Ten impenetrable particles of unequal masses

Point particles of masses 1, 6, 1, 2, 2, 3, 4, 2, 6 and 2 keep that order in a hard box of length 1. H = −Σ(1/mᵢ)∂ᵢ², and ψ vanishes at every contact, so this is a billiard in a 10-simplex. Bound its ground energy E, in units of π².

Bounds are rounded outwards (lower ones down, upper ones up). Percentages come from the printed bounds.

Equal masses m are free fermions with E = 385/m, and adding mass lowers E, so 385/6 ≤ E ≤ 385.

Let s₀, …, s₁₀ be the gaps. Their product φ is positive, and its local energy Hφ/φ, whose minimum is a lower bound (Barta), is 2/(s₀s₁) + 1/(3s₁s₂) + 2/(s₂s₃) + 1/(s₃s₄) + 1/(s₄s₅) + 2/(3s₅s₆) + 1/(2s₆s₇) + 1/(s₇s₈) + 1/(3s₈s₉) + 1/(s₉s₁₀). Apply AM–GM with the weights (8, 1, 7, 4, 5, 4, 3, 5, 2, 6)/45. The resulting monomial is least at s = (8, 9, 8, 11, 9, 9, 7, 8, 7, 8, 6)/90, so π²E ≥ 8×45³/(6⁷·7²¹·8⁴⁴·9²⁷·10¹⁰·11¹¹·12¹⁵)^(1/45), or E ≥ 115.0.

Dropping the kinetic energy of every (k + 1)-th particle turns it into a wall that may stand anywhere. A block between walls costs e/length², and by Hölder the blocks together cost at least (Σ∛e)³. Unequal blocks are triangles and tetrahedra, certified by finite elements. Their e and all cube roots are rounded down.

k | frozen particles | blocks' masses and e | cost
1 | 1, 3, 5, 7, 9 | (6) 1/6; (2) 1/2; (3) 1/3; (2) 1/2; (2) 1/2 | (0.550 + 0.793 + 0.693 + 0.793 + 0.793)³ ≥ 47.51
1 | 2, 4, 6, 8, 10 | (1) 1; (1) 1; (2) 1/2; (4) 1/4; (6) 1/6 | (1 + 1 + 0.793 + 0.629 + 0.550)³ ≥ 62.66
2 | 1, 4, 7, 10 | (6, 1) 2.475; (2, 3) 2.062; (2, 6) 1.555 | (1.352 + 1.272 + 1.158)³ ≥ 54.09
2 | 2, 5, 8 | (1) 1; (1, 2) 3.643; (3, 4) 1.450; (6, 2) 1.555 | (1 + 1.538 + 1.131 + 1.158)³ ≥ 112.4
2 | 3, 6, 9 | (1, 6) 2.475; (2, 2) 5/2; (4, 2) 1.821; (2) 1/2 | (1.352 + 1.357 + 1.221 + 0.793)³ ≥ 105.3
3 | 1, 5, 9 | (6, 1, 2) 6.729; (3, 4, 2) 5.043; (2) 1/2 | (1.887 + 1.714 + 0.793)³ ≥ 84.83
3 | 2, 6, 10 | (1) 1; (1, 2, 2) 9.163; (4, 2, 6) 3.962 | (1 + 2.092 + 1.582)³ ≥ 102.1
3 | 3, 7 | (1, 6) 2.475; (2, 2, 3) 6.125; (2, 6, 2) 5.418 | (1.352 + 1.829 + 1.756)³ ≥ 120.3
3 | 4, 8 | (1, 6, 1) 9.806; (2, 3, 4) 4.953; (6, 2) 1.555 | (2.140 + 1.704 + 1.158)³ ≥ 125.1

Each particle moves in k of its k + 1 rows, so E ≥ 47.51 + 62.66 ≥ 110.1, E ≥ (54.09 + 112.4 + 105.3)/2 ≥ 135.8 and E ≥ (84.83 + 102.1 + 120.3 + 125.1)/3 ≥ 144.1. From above, try Πsᵃ, with a power a for each gap.

gap | adjacent Σ1/m | a | Σ(1/m)/(2a − 1) | mean s
s₀ | 1 | 3/2 | 1/2 | 4/42 = 0.095
s₁ | 1 + 1/6 = 7/6 | 3/2 | 7/12 | 4/42 = 0.095
s₂ | 1/6 + 1 = 7/6 | 3/2 | 7/12 | 4/42 = 0.095
s₃ | 1 + 1/2 = 3/2 | 7/4 | 3/5 | 4.5/42 = 0.107
s₄ | 1/2 + 1/2 = 1 | 3/2 | 1/2 | 4/42 = 0.095
s₅ | 1/2 + 1/3 = 5/6 | 3/2 | 5/12 | 4/42 = 0.095
s₆ | 1/3 + 1/4 = 7/12 | 5/4 | 7/18 | 3.5/42 = 0.083
s₇ | 1/4 + 1/2 = 3/4 | 5/4 | 1/2 | 3.5/42 = 0.083
s₈ | 1/2 + 1/6 = 2/3 | 5/4 | 4/9 | 3.5/42 = 0.083
s₉ | 1/6 + 1/2 = 2/3 | 5/4 | 4/9 | 3.5/42 = 0.083
s₁₀ | 1/2 | 5/4 | 1/3 | 3.5/42 = 0.083

With Σ(2a + 1) = 42 and the fourth column's sum, Dirichlet's integral gives π²E ≤ 41×40×(953/180)/4. A polynomial factor improves on it:

degree | terms | E ≤ | excess over 144.1 | time
0 | 1 | 220.0 | 53% | 9 ms
1 | 11 | 218.3 | 51% | 9 ms
2 | 66 | 199.3 | 38% | 20 ms
3 | 286 | 194.8 | 35% | 0.2 s

So 144.1 ≤ E ≤ 194.8, where the lower bound is that of k = 3. The last trial state has the mean gaps (0.094, 0.099, 0.101, 0.111, 0.097, 0.091, 0.080, 0.086, 0.083, 0.083, 0.075).